Quantum Max Cut on a polyhedron of 7 triangles and 3 pentagons, with weights

On 10 qubits, hᵢⱼ = (1 − SWAPᵢⱼ)/2 projects on a singlet. Bound the top eigenvalue λ of Σ w hᵢⱼ over the 18 edges:
w = 3 on 2–5, 3–4, 3–8, 4–5, 4–7, 6–7
w = 2 on 2–3, 5–6, 7–8
w = 1 on 1–2, 1–9, 1–10, 3–5, 3–7, 5–7, 6–10, 8–9, 9–10

Bounds are rounded outwards (lower ones down, upper ones up). Percentages come from the printed bounds, and the share of λ that the matching achieves is rounded down.

Any state's score bounds λ from below. A maximum cut, {1,3,5,7,10} | {2,4,6,8,9}, misses 1–10, 3–5, 3–7, 5–7, 8–9, and scores 28/2 as a product state. Singlets on the matching 1–2, 3–8, 4–5, 6–7, 9–10 leave 1/4 on the other edges, and score 11 + 22/4 = 16.5.

From above, a star of d edges has Σh ≤ (d+1)/2, so the positive parts of 2⟨h⟩ − 1 form a fractional matching. Its dual, yᵢ + yⱼ ≥ w with y = 5/2 on {3,5,7} and 1/2 on {1,2,4,6,8,9,10}, gives λ ≤ (33 + 11)/2 = 22.

Squares of Hermitian operators are nonnegative, and expand by h² = h and {hᵢⱼ, hᵢₖ} = (hᵢⱼ + hᵢₖ − hⱼₖ)/2. Images are under the 3 symmetries generated by (1 9 10)(2 8 6)(3 7 5).
  (10 − 4(h₁,₂ + h₂,₃) − 7h₂,₅)² = 100 − 42(h₁,₂ + h₂,₃) − 63h₂,₅ − 8h₁,₃ − 14(h₁,₅ + h₃,₅), weight 4, 3 images
  (2 − (h₂,₃ + h₃,₄ + h₃,₈))² = 4 − 2(h₂,₃ + h₃,₄ + h₃,₈) − 0.5(h₂,₄ + h₂,₈ + h₄,₈), weight 12, 3 images
  (10 − 3h₂,₃ − 5h₃,₄ − h₃,₇ − 6h₃,₈)² = 100 − 33h₂,₃ − 50h₃,₄ − 12h₃,₇ − 57h₃,₈ − 7.5h₂,₄ − 1.5h₂,₇ − 9h₂,₈ − 2.5h₄,₇ − 15h₄,₈ − 3h₇,₈, weight 4, 3 images
  (2 − (h₃,₄ + h₄,₅ + h₄,₇))² = 4 − 2(h₃,₄ + h₄,₅ + h₄,₇) − 0.5(h₃,₅ + h₃,₇ + h₅,₇), weight 135
  (3 − 2(h₁,₉ + h₁,₁₀ + h₉,₁₀))² = 9 − 6(h₁,₉ + h₁,₁₀ + h₉,₁₀), weight 28
The weighted sum is ≥ 0, with constant 3×4×100 + 3×12×4 + 3×4×100 + 135×4 + 28×9 = 3336. Dropping non-edges, each coefficient of −h should reach 168w:
  1–2, 6–10, 8–9: 4×42 = 168
  1–9, 1–10, 9–10: 28×6 = 168
  2–3, 5–6, 7–8: 4×42 + 12×2 + 4×33 + 4×3 = 336
  2–5, 3–8, 6–7: 4×63 + 12×2 + 4×57 = 504
  3–4, 4–5, 4–7: 12×2 + 4×50 + 4×2.5 + 135×2 = 504
  3–5, 3–7, 5–7: 4×14 + 4×12 + 135×0.5 = 171.5
So λ ≤ 3336/168 < 19.8572.

Diagonalization certifies 18.72779 ≤ λ ≤ 18.72780. Measured from the lower end, the stars are 17% off and these squares 6.0%. At level k of a hierarchy, a semidefinite program finds the best sum of squares of degree-k polynomials in Paulis or swaps:
  Pauli level 1 (15 moments): λ ≤ 25.7557, 38% off
  swap level 1 (225 moments): λ ≤ 19.1048, 2.0% off
  Pauli level 2 (225 moments, 0.1 s): λ ≤ 18.8325, 0.56% off
  swap level 1 plus products of two edges (994 moments, 2 s): λ ≤ 18.72780, <0.001% off

Uncertified ⟨h⟩ at swap level 1 (in brackets, one of several top eigenstates, symmetrized), for one edge of each symmetry class: 0.58 (0.46) on 1–2, 0.50 (0.50) on 1–9, 0.55 (0.54) on 2–3, 0.73 (0.75) on 2–5, 0.65 (0.63) on 3–4, 0.08 (0.07) on 3–5. The relaxation puts 7.561 on the 21 pairs within {2…8}, where a total spin ≥ 1/2 allows (7 − 1)(7 + 3)/8 = 7.5. That constraint alone gives 19.0303, closing 20% of the gap.

Total spin 5 scores 0. For each lower total spin S, the top eigenvalue, and its bound from swap level 1 with ⟨hS²⟩ = S(S+1)⟨h⟩ imposed:
  S = 4, irrep [9,1], dimension 10 − 1 = 9: x/2 ≈ 7.573, where x³ − 24x² + 144x − 150 = 0; bound 7.574
  S = 3, irrep [8,2], dimension 45 − 10 = 35: 12.965; bound 13.131
  S = 2, irrep [7,3], dimension 120 − 45 = 75: 16.462; bound 16.644
  S = 1, irrep [6,4], dimension 210 − 120 = 90: 18.193; bound 18.498
  S = 0, irrep [5,5], dimension 252 − 210 = 42: 18.728; bound 19.010
Only S = 0 has a bound reaching λ.

By the printed squares alone, the matching achieves 16.5/19.8572 ≥ 83.0% of λ.